Ground-state bootstrap of a ring of double wells with one diagonal

On the whole of ℝ⁴, with ħ = 1, H = ½(p_x² + p_y² + p_z² + p_w²) + V and
  V = −0.5(x² + y² + z² + w²) + 0.5(x⁴ + y⁴ + z⁴ + w⁴) + 0.5[(x − w)⁴ + (x − y)⁴ + (x − z)⁴ + (y − z)⁴ + (z − w)⁴].
Bound the ground energy E₀ on both sides.

Bounds, including derived ones, are rounded outwards (lower ones down, upper ones up). Widths, growth factors and percentages come from the printed numbers, and keep two significant digits.

Expanded, V = 2x⁴ − 2x³y − 2x³z − 2x³w + 3x²y² + 3x²z² + 3x²w² − 2xy³ − 2xz³ − 2xw³ + 1.5y⁴ − 2y³z + 3y²z² − 2yz³ + 2z⁴ − 2z³w + 3z²w² − 2zw³ + 1.5w⁴ − 0.5x² − 0.5y² − 0.5z² − 0.5w². The ground state is invariant under (x, y, z, w) → (−x, −y, −z, −w), (y, w) → (w, y) and (x, z) → (z, x). The partial derivatives of V are
  V_x = 8x³ − 6x²y − 6x²z − 6x²w + 6xy² + 6xz² + 6xw² − 2y³ − 2z³ − 2w³ − x
  V_y = −2x³ + 6x²y − 6xy² + 6y³ − 6y²z + 6yz² − 2z³ − y
  V_z = −2x³ + 6x²z − 6xz² − 2y³ + 6y²z − 6yz² + 8z³ − 6z²w + 6zw² − 2w³ − z
  V_w = −2x³ + 6x²w − 6xw² − 2z³ + 6z²w − 6zw² + 6w³ − w
Stationarity, ⟨[H, O]⟩ = 0, gives
  O = xp_x: ⟨p_x²⟩ = 8⟨x⁴⟩ − 6⟨x³y⟩ − 6⟨x³z⟩ − 6⟨x³w⟩ + 6⟨x²y²⟩ + 6⟨x²z²⟩ + 6⟨x²w²⟩ − 2⟨xy³⟩ − 2⟨xz³⟩ − 2⟨xw³⟩ − ⟨x²⟩
  O = yp_y: ⟨p_y²⟩ = −2⟨x³y⟩ + 6⟨x²y²⟩ − 6⟨xy³⟩ + 6⟨y⁴⟩ − 6⟨y³z⟩ + 6⟨y²z²⟩ − 2⟨yz³⟩ − ⟨y²⟩
  O = xp_y − yp_x: −2⟨x⁴⟩ − 2⟨x³y⟩ + 6⟨x²yz⟩ + 6⟨x²yw⟩ − 6⟨xy²z⟩ − 6⟨xyw²⟩ − 2⟨xz³⟩ + 2⟨y⁴⟩ + 2⟨yz³⟩ + 2⟨yw³⟩ = 0
  O = xp_w − wp_x: −2⟨x⁴⟩ − 2⟨x³w⟩ + 6⟨x²yw⟩ + 6⟨x²zw⟩ − 6⟨xy²w⟩ − 2⟨xz³⟩ − 6⟨xzw²⟩ + 2⟨y³w⟩ + 2⟨z³w⟩ + 2⟨w⁴⟩ = 0
  O = yp_z − zp_y: −2⟨x³y⟩ + 2⟨x³z⟩ + 6⟨xy²z⟩ − 6⟨xyz²⟩ − 2⟨y⁴⟩ + 2⟨yz³⟩ − 6⟨yz²w⟩ + 6⟨yzw²⟩ − 2⟨yw³⟩ + 2⟨z⁴⟩ = 0
  O = zp_w − wp_z: −2⟨x³z⟩ + 2⟨x³w⟩ + 6⟨xz²w⟩ − 6⟨xzw²⟩ + 2⟨y³w⟩ − 6⟨y²zw⟩ + 6⟨yz²w⟩ − 2⟨z⁴⟩ − 2⟨z³w⟩ + 2⟨w⁴⟩ = 0
So E₀ = ⟨ε⟩, with ε = 6x⁴ − 6x³y − 6x³z − 6x³w + 9x²y² + 9x²z² + 9x²w² − 6xy³ − 6xz³ − 6xw³ + 4.5y⁴ − 6y³z + 9y²z² − 6yz³ + 6z⁴ − 6z³w + 9z²w² − 6zw³ + 4.5w⁴ − x² − y² − z² − w².

Every state has ⟨O†O⟩ ≥ 0, and the ground state also has ⟨O†[H, O]⟩ ≥ 0, as O cannot lower its energy. For O = ∂_x + W, with a polynomial W, these are ⟨P⟩ ≥ 0 and ⟨N⟩ ≥ 0, where
  P = xV_x + W² − W_x, N = ½V_xx − 2WV_x + 0.5|∇W|², and likewise in the other variables.

From below:
  O = ∂_x + 1.9x − 0.4y − 0.5z − 0.4w: P₁ = 8x⁴ − 6x³y − 6x³z − 6x³w + 6x²y² + 6x²z² + 6x²w² − 2xy³ − 2xz³ − 2xw³ + 2.61x² − 1.52xy − 1.9xz − 1.52xw + 0.16y² + 0.4yz + 0.32yw + 0.25z² + 0.4zw + 0.16w² − 1.9
  O = ∂_y − 0.4x + 1.6y − 0.4z − 0.1w: P₂ = −2x³y + 6x²y² − 6xy³ + 6y⁴ − 6y³z + 6y²z² − 2yz³ + 0.16x² − 1.28xy + 0.32xz + 0.08xw + 1.56y² − 1.28yz − 0.32yw + 0.16z² + 0.08zw + 0.01w² − 1.6
  O = ∂_z − 0.5x − 0.4y + 1.9z − 0.4w: P₃ = −2x³z + 6x²z² − 6xz³ − 2y³z + 6y²z² − 6yz³ + 8z⁴ − 6z³w + 6z²w² − 2zw³ + 0.25x² + 0.4xy − 1.9xz + 0.4xw + 0.16y² − 1.52yz + 0.32yw + 2.61z² − 1.52zw + 0.16w² − 1.9
  O = ∂_w − 0.4x − 0.1y − 0.4z + 1.6w: P₄ = −2x³w + 6x²w² − 6xw³ − 2z³w + 6z²w² − 6zw³ + 6w⁴ + 0.16x² + 0.08xy + 0.32xz − 1.28xw + 0.01y² + 0.08yz − 0.32yw + 0.16z² − 1.28zw + 1.56w² − 1.6
  ε − 0.5P₁ − 0.5P₂ − 0.5P₃ − 0.5P₄ = 2x⁴ − 2x³y − 2x³z − 2x³w + 3x²y² + 3x²z² + 3x²w² − 2xy³ − 2xz³ − 2xw³ + 1.5y⁴ − 2y³z + 3y²z² − 2yz³ + 2z⁴ − 2z³w + 3z²w² − 2zw³ + 1.5w⁴ − 2.59x² + 1.16xy + 1.58xz + 1.16xw − 1.945y² + 1.16yz − 2.59z² + 1.16zw − 1.945w² + 3.5
This is 2 plus a sum of squares, whose exact Gram matrix has size 10.
Hence E₀ ≥ 2.

From above:
  O = ∂_x + 3.3x − 0.2y − 0.1z − 0.2w: N₅ = −52.8x⁴ + 42.8x³y + 41.2x³z + 42.8x³w − 42x²y² − 3.6x²yz − 4.8x²yw − 40.8x²z² − 3.6x²zw − 42x²w² + 15.6xy³ + 1.2xy²z + 2.4xy²w + 2.4xyz² + 2.4xyw² + 14.4xz³ + 2.4xz²w + 1.2xzw² + 15.6xw³ − 0.8y⁴ − 0.4y³z − 0.8y³w − 0.8yz³ − 0.8yw³ − 0.4z⁴ − 0.8z³w − 0.4zw³ − 0.8w⁴ + 18.6x² − 6.4xy − 6.2xz − 6.4xw + 3y² + 3z² + 3w² + 4.99
  O = ∂_y − 0.2x + 3.1y − 0.2z − 0.1w: N₆ = −0.8x⁴ + 14.8x³y − 0.8x³z − 0.4x³w − 39.6x²y² + 2.4x²yz + 1.2x²yw + 39.6xy³ − 4.8xy²z − 1.2xy²w + 2.4xyz² − 0.8xz³ − 37.2y⁴ + 39.6y³z + 1.2y³w − 39.6y²z² − 1.2y²zw + 14.8yz³ + 1.2yz²w − 0.8z⁴ − 0.4z³w + 3x² − 6.4xy + 15.2y² − 6.4yz − 0.2yw + 3z² + 4.35
  O = ∂_z − 0.1x − 0.2y + 3.3z − 0.2w: N₇ = −0.4x⁴ − 0.8x³y + 14.4x³z − 0.8x³w + 2.4x²yz − 40.8x²z² + 2.4x²zw − 0.4xy³ + 1.2xy²z − 3.6xyz² + 41.2xz³ − 3.6xz²w + 1.2xzw² − 0.4xw³ − 0.8y⁴ + 15.6y³z − 0.8y³w − 42y²z² + 2.4y²zw + 42.8yz³ − 4.8yz²w + 2.4yzw² − 0.8yw³ − 52.8z⁴ + 42.8z³w − 42z²w² + 15.6zw³ − 0.8w⁴ + 3x² − 6.2xz + 3y² − 6.4yz + 18.6z² − 6.4zw + 3w² + 4.99
  O = ∂_w − 0.2x − 0.1y − 0.2z + 3.1w: N₈ = −0.8x⁴ − 0.4x³y − 0.8x³z + 14.8x³w + 1.2x²yw + 2.4x²zw − 39.6x²w² − 1.2xyw² − 0.8xz³ + 2.4xz²w − 4.8xzw² + 39.6xw³ − 0.4yz³ + 1.2yz²w − 1.2yzw² + 1.2yw³ − 0.8z⁴ + 14.8z³w − 39.6z²w² + 39.6zw³ − 37.2w⁴ + 3x² − 6.4xw − 0.2yw + 3z² − 6.4zw + 15.2w² + 4.35
  −ε − 0.14N₅ − 0.16N₆ − 0.14N₇ − 0.16N₈ = 1.704x⁴ − 2.184x³y − 1.528x³z − 2.184x³w + 3.216x²y² − 0.216x²yz + 0.288x²yw + 2.424x²z² − 0.216x²zw + 3.216x²w² − 2.464xy³ + 0.432xy²z − 0.144xy²w − 0.216xyz² − 0.144xyw² − 1.528xz³ − 0.216xz²w + 0.432xzw² − 2.464xw³ + 1.676y⁴ − 2.464y³z + 0.032y³w + 3.216y²z² − 0.144y²zw − 2.184yz³ + 0.288yz²w − 0.144yzw² + 0.032yw³ + 1.704z⁴ − 2.184z³w + 3.216z²w² − 2.464zw³ + 1.676w⁴ − 2.984x² + 1.92xy + 1.736xz + 1.92xw − 2.272y² + 1.92yz + 0.064yw − 2.984z² + 1.92zw − 2.272w² − 2.7892
This is −4.5 plus a sum of squares, whose exact Gram matrix has size 11.
Hence E₀ ≤ 4.5.

Give weight 1 to x, y, z and w and weight 2 to each momentum. Both conditions, for all O up to a total weight, and stationarity, for products of two such O, form a semidefinite program in the moments. Its least and greatest ⟨H⟩ bound E₀, and its duals are checked exactly. The width between the bounds is relative to the zero-point energy, E₀ − min V ≈ 3.58.

constraints | free moments | lower | upper | width | seconds
⟨V⟩ with position moments only | 19 | −0.5001 | none | — | 0.07
weight 2, without ⟨O†[H, O]⟩ ≥ 0 | 18 | 2.20 | none | — | 0.09
weight 2 (19 operators) | 18 | 2.20 | 4.21 | 0.56 | 0.1
weight 3 (55 operators) | 56 | 3.0711 | 3.20 | 0.036 | 0.7
weight 4 (140 operators) | 138 | 3.079464 | 3.0814 | 5.4×10⁻⁴ | 4
weight 5 (316 operators) | 322 | 3.0795425 | 3.0795474 | 1.4×10⁻⁶ | 90

Trial states give E₀ ≤ 3.49 (Hartree product) and E₀ ≤ 3.0795439 (15 oscillator states a variable). The bootstrap's upper bound passes the first at weight 3.

With constraints left out at weight 3, each bound's distance from the opposite end of the best interval, [3.0795425, 3.0795439], grows by the factor in brackets:

restriction | lower | upper
momenta appear in no product | 3.054 (×3.0) | 4.04 (×8.0)
no O above weight 2 mixes variables | 2.82 (×31) | 3.55 (×3.9)
no O above weight 2 mixes three variables | 3.0704 (×1.1) | 3.20 (×1.0)
⟨O†[H, O]⟩ ≥ 0 only to weight 2, stationarity kept | 2.20 (×100) | 4.21 (×9.4)
no O of weight 3 acts on y or w | 2.52 (×66) | 3.90 (×6.8)

The same constraints bound other means. The further columns are uncertified.

mean of | certified at weight 3 | a loose optimum at weight 2, without ⟨O†[H, O]⟩ ≥ 0 | Hartree product state
x² | [0.271, 0.303] | 0.38 | 0.19
y² | [0.296, 0.330] | 0.43 | 0.23
xy | [0.102, 0.132] | 0.18 | 0 within 10⁻⁴
yw | [0.066, 0.105] | 0.14 | 0 within 10⁻⁴
x⁴ | [0.215, 0.249] | 0.29 | 0.100
p_x² | [1.208, 1.257] | 0.96 | 1.34

The covariance of x and y is in [0.102, 0.132], so they are correlated. O = x + 0.98y + z + 0.98w − 0.12x²y − 0.06x²z − 0.12x²w − 0.06xz² − 0.12yz² − 0.12z²w has zero mean, ⟨O[H, O]⟩ ≤ 1.7134 and ⟨O²⟩ ≥ 1.9594, so E₁ − E₀ ≤ 0.875 (diagonalization gives 0.777). A Gaussian with variances 0.19, 0.22, 0.19 and 0.22 gives E₀ ≤ 3.521, above the best upper bound by 12% of the zero-point energy.